Exact dimer ground states of a spin-½ chain with two dimers per cell

Each cell n ∈ ℤ has spins aₙ, bₙ, cₙ and dₙ of length ½ (ħ = 1), in that order. With Tₙ = aₙ + bₙ and Uₙ = cₙ + dₙ,

H = D + λV, D = Σₙ [0.5 Tₙ² + 0.5 Uₙ²], V = Σₙ [dₙ·Tₙ + dₙ·Uₙ₊₁ + aₙ·Uₙ − bₙ·Uₙ].

Singlets on these dimers have energy 0. Bracket the range −λ₋ ≤ λ ≤ λ₊ in which no state is lower.

Bounds are rounded outwards (lower ones down, upper ones up), but values after ≈ are rounded to the nearest. Percentages come from the printed bounds.

If C is a spin, or a sum of spins, outside a dimer of total spin T, and has length at most ℓ, then −r T²/2 ≤ C·T ≤ ℓ T²/2, with r = 1 for ℓ = ½ and ℓ + 1 otherwise, the triplet being the worst case. H ≥ 0 as long as each dimer's term in D pays for its terms in λV.

For λ > 0, the terms of V, grouped by dimer, obey dₙ·Tₙ ≥ −Tₙ²/2 and (dₙ₋₁ + aₙ)·Uₙ − bₙ·Uₙ ≥ −(2 + 1/2) Uₙ²/2, so λ₊ ≥ 2/5. H is also the sum of the translates of

0.5 T₂² + 0.5 U₂² + λ[d₂·T₂ + d₁·U₂ + a₂·U₂ − b₂·U₂],

which on d₁…d₂ first turns negative at |λ| = 0.5343 for total spin ½ and 0.9304 for 3/2 (and no sooner for any other), so λ₊ ≥ 0.534.

Any state with ⟨λV⟩ < 0 wins once |λ| > ⟨D⟩/|⟨V⟩|. Trial states that gained little or nothing are left out. As a product state that repeats every two cells, couple a₁ + c₂ (spin 1) with d₁ to total spin ½, pointing up, so that, for example, ⟨a₁·d₁⟩ = −1/2, ⟨aᶻ₁⟩ = 1/3 and ⟨dᶻ₁⟩ = −1/6; likewise b₂ + d₂ with a₂, pointing up; point b₁, c₁ down. Per cell this has ⟨D⟩ = 91/72 and ⟨V⟩ = −121/72, so λ₊ ≤ 91/121 ≈ 0.7521. The best state of a finite run, with singlets elsewhere, gives λ₊ ≤ 0.6920 on c₁…d₂ (total spin 1), 0.6424 on a₁…d₂ (1), 0.6219 on c₁…d₃ (1) and 0.6117 on a₁…d₃ (1). Matrix-product states of bond dimension χ give λ₊ ≤ 0.9625/1.6639 ≤ 0.5785 (χ = 8) and 0.8836/1.5350 ≤ 0.5757 (χ = 16). Sharing each term among its copies in a cluster, equally or optimally, gives these lower bounds on λ₊:

best cluster tried of each length | equal shares | optimized | short of 0.5757 by | time
d₁…d₂ | 0.534 | 0.534 | 7.2% | 0.02 s
d₁…a₃ | 0.534 | 0.534 | 7.2% | 0.02 s
b₁…d₂ | 0.460 | 0.534 | 7.2% | 0.03 s
a₁…d₂ | 0.501 | 0.557 | 3.2% | 0.06 s
d₁…d₃ | 0.534 | 0.562 | 2.4% | 0.08 s
d₁…a₄ | 0.534 | 0.562 | 2.4% | 0.2 s
b₁…d₃ | 0.491 | 0.562 | 2.4% | 0.9 s
a₁…d₃ | 0.525 | 0.5678 | 1.4% | 5 s

So 0.5678 ≤ λ₊ ≤ 0.5757. The lower bound comes from the row a₁…d₃, and the upper from the state with χ = 16, by separate certificates that are not printed.

For λ < 0, the terms of −V, grouped by dimer, obey −dₙ·Tₙ ≥ −(1/2) Tₙ²/2 and bₙ·Uₙ − (dₙ₋₁ + aₙ)·Uₙ ≥ −(1 + 1) Uₙ²/2, so λ₋ ≥ 1/2. H is also the sum of the translates of

0.5 T₂² + 0.5 U₂² + λ[d₂·T₂ + d₁·U₂ + a₂·U₂ − b₂·U₂],

which on d₁…d₂ first turns negative at |λ| = 1.5982 for total spin ½, 0.7537 for 3/2 and 2.0000 for 5/2, so λ₋ ≥ 0.753.

As a product state that repeats every cell, couple a₁ + c₁ (spin 1) with b₁ to total spin ½, pointing up, so that, for example, ⟨a₁·b₁⟩ = −1/2, ⟨aᶻ₁⟩ = 1/3 and ⟨bᶻ₁⟩ = −1/6; point d₁ up. Per cell this has ⟨D⟩ = 7/6 and ⟨V⟩ = 3/2, so λ₋ ≤ 7/9 ≈ 0.7778. Matrix-product states give λ₋ ≤ 1.2655/1.6720 ≤ 0.7569 (χ = 4) and 1.2396/1.6414 ≤ 0.7553 (χ = 8). Clusters give these lower bounds on λ₋:

best cluster tried of each length | equal shares | optimized | short of 0.7553 by | time
d₁…d₂ | 0.7537 | 0.7537 | 0.21% | 0.02 s
d₁…a₃ | 0.7537 | 0.7537 | 0.21% | 0.02 s
d₁…b₃ | 0.634 | 0.7537 | 0.21% | 0.03 s
a₁…d₂ | 0.672 | 0.7543 | 0.13% | 0.06 s
d₁…d₃ | 0.7537 | 0.7545 | 0.11% | 0.09 s
d₁…a₄ | 0.7537 | 0.7545 | 0.11% | 0.2 s
d₁…b₄ | 0.681 | 0.7545 | 0.11% | 0.8 s
a₁…d₃ | 0.707 | 0.7547 | 0.079% | 5 s

So 0.7547 ≤ λ₋ ≤ 0.7553. The lower bound comes from the row a₁…d₃, and the upper from the state with χ = 8, by separate certificates that are not printed.